An entropy bound for a polygonal well

(a) A particle in the plane has H = −∇² + N² (ħ²/2m = 1), where N = max[|−3x − 2y|, |−2y|, |3x + y|]. Enclose its lowest energy E₀.
(b) As in (a), with N = max[|2y|, |−4x − y|, |−3x − 2y|].
(c) As in (a), with N = max[|2y|, |−6x − y|, |−3x − 2y|].

Bounds are rounded outwards (lower ones down, upper ones up). Percentage gaps come from the rounded numbers as printed.

(a) Cut the polygon N ≤ 1 into triangles from the origin, which come in opposite pairs. Half of the polygon's sides are
  −3x − 2y = 1 from (−1/3, 0) to (0, −1/2): area 1/12, |∇N|² = 13
  −2y = 1 from (0, −1/2) to (1/2, −1/2): area 1/8, |∇N|² = 4
  3x + y = 1 from (1/2, −1/2) to (1/3, 0): area 1/12, |∇N|² = 10
So its area is A = 2(1/12 + 1/8 + 1/12) = 7/12, and |∇N|² has the mean μ = 2(13/12 + 1/2 + 5/6)/(7/12) = 58/7.

The logarithmic Sobolev inequality and Gibbs's principle give βE₀ ≥ 2 + ln(πβ/Z) for every β > 0, where Z = ∫exp(−βN²) = A/β. The best β makes the right side 2. The logarithmic Sobolev bound is E₀ ≥ 2√(π/A) = 2√(12π/7) = 4√21·√π/7 > 4.64.

A maximum exceeds an average, so N² ≥ (4/5)(−3x − 2y)² + (1/5)(−2y)² = 36x²/5 + 48xy/5 + 4y². With that oscillator's matrix M, E₀ ≥ √(tr M + 2√det M) = √(56/5 + 2√(144/25)) = 4, which is worse.

The state exp(−aN²/2) has the energy μa + 1/a. The best width of the trial state gives E₀ ≤ 2√μ = 2√(58/7) = 2√406/7 < 5.76.

So 4.64 ≤ E₀ ≤ 5.76, a gap of 19% of the upper bound. A grid gives about 5.05 (uncertified).

(b) Half of the polygon's sides are
  2y = 1 from (0, 1/2) to (−3/8, 1/2): area 3/32, |∇N|² = 4
  −4x − y = 1 from (−3/8, 1/2) to (−1/5, −1/5): area 7/80, |∇N|² = 17
  −3x − 2y = 1 from (−1/5, −1/5) to (0, −1/2): area 1/20, |∇N|² = 13
So its area is A = 2(3/32 + 7/80 + 1/20) = 37/80, and |∇N|² has the mean μ = 2(3/8 + 119/80 + 13/20)/(37/80) = 402/37.

The logarithmic Sobolev bound is E₀ ≥ 2√(π/A) = 2√(80π/37) = 8√185·√π/37 > 5.21.

A maximum exceeds an average, so N² ≥ (1/4)(2y)² + (3/4)(−4x − y)² = 12x² + 6xy + 7y²/4. With that oscillator's matrix M, E₀ ≥ √(tr M + 2√det M) = √(55/4 + 2√12) = √(55/4 + 4√3) > 4.54, which is worse.

The best width of the trial state gives E₀ ≤ 2√μ = 2√(402/37) = 2√14874/37 < 6.60.

So 5.21 ≤ E₀ ≤ 6.60, a gap of 21% of the upper bound. A grid gives about 5.74 (uncertified).

(c) Half of the polygon's sides are
  2y = 1 from (0, 1/2) to (−1/4, 1/2): area 1/16, |∇N|² = 4
  −6x − y = 1 from (−1/4, 1/2) to (−1/9, −1/3): area 5/72, |∇N|² = 37
  −3x − 2y = 1 from (−1/9, −1/3) to (0, −1/2): area 1/36, |∇N|² = 13
So its area is A = 2(1/16 + 5/72 + 1/36) = 23/72, and |∇N|² has the mean μ = 2(1/4 + 185/72 + 13/36)/(23/72) = 458/23.

The logarithmic Sobolev bound is E₀ ≥ 2√(π/A) = 2√(72π/23) = 12√46·√π/23 > 6.27.

A maximum exceeds an average, so N² ≥ (1/8)(2y)² + (7/8)(−6x − y)² = 63x²/2 + 21xy/2 + 11y²/8. With that oscillator's matrix M, E₀ ≥ √(tr M + 2√det M) = √(263/8 + 2√(63/4)) = √(263/8 + 3√7) > 6.38, which is better.

The best width of the trial state gives E₀ ≤ 2√μ = 2√(458/23) = 2√10534/23 < 8.93.

So 6.38 ≤ E₀ ≤ 8.93, a gap of 29% of the upper bound. A grid gives about 7.52 (uncertified).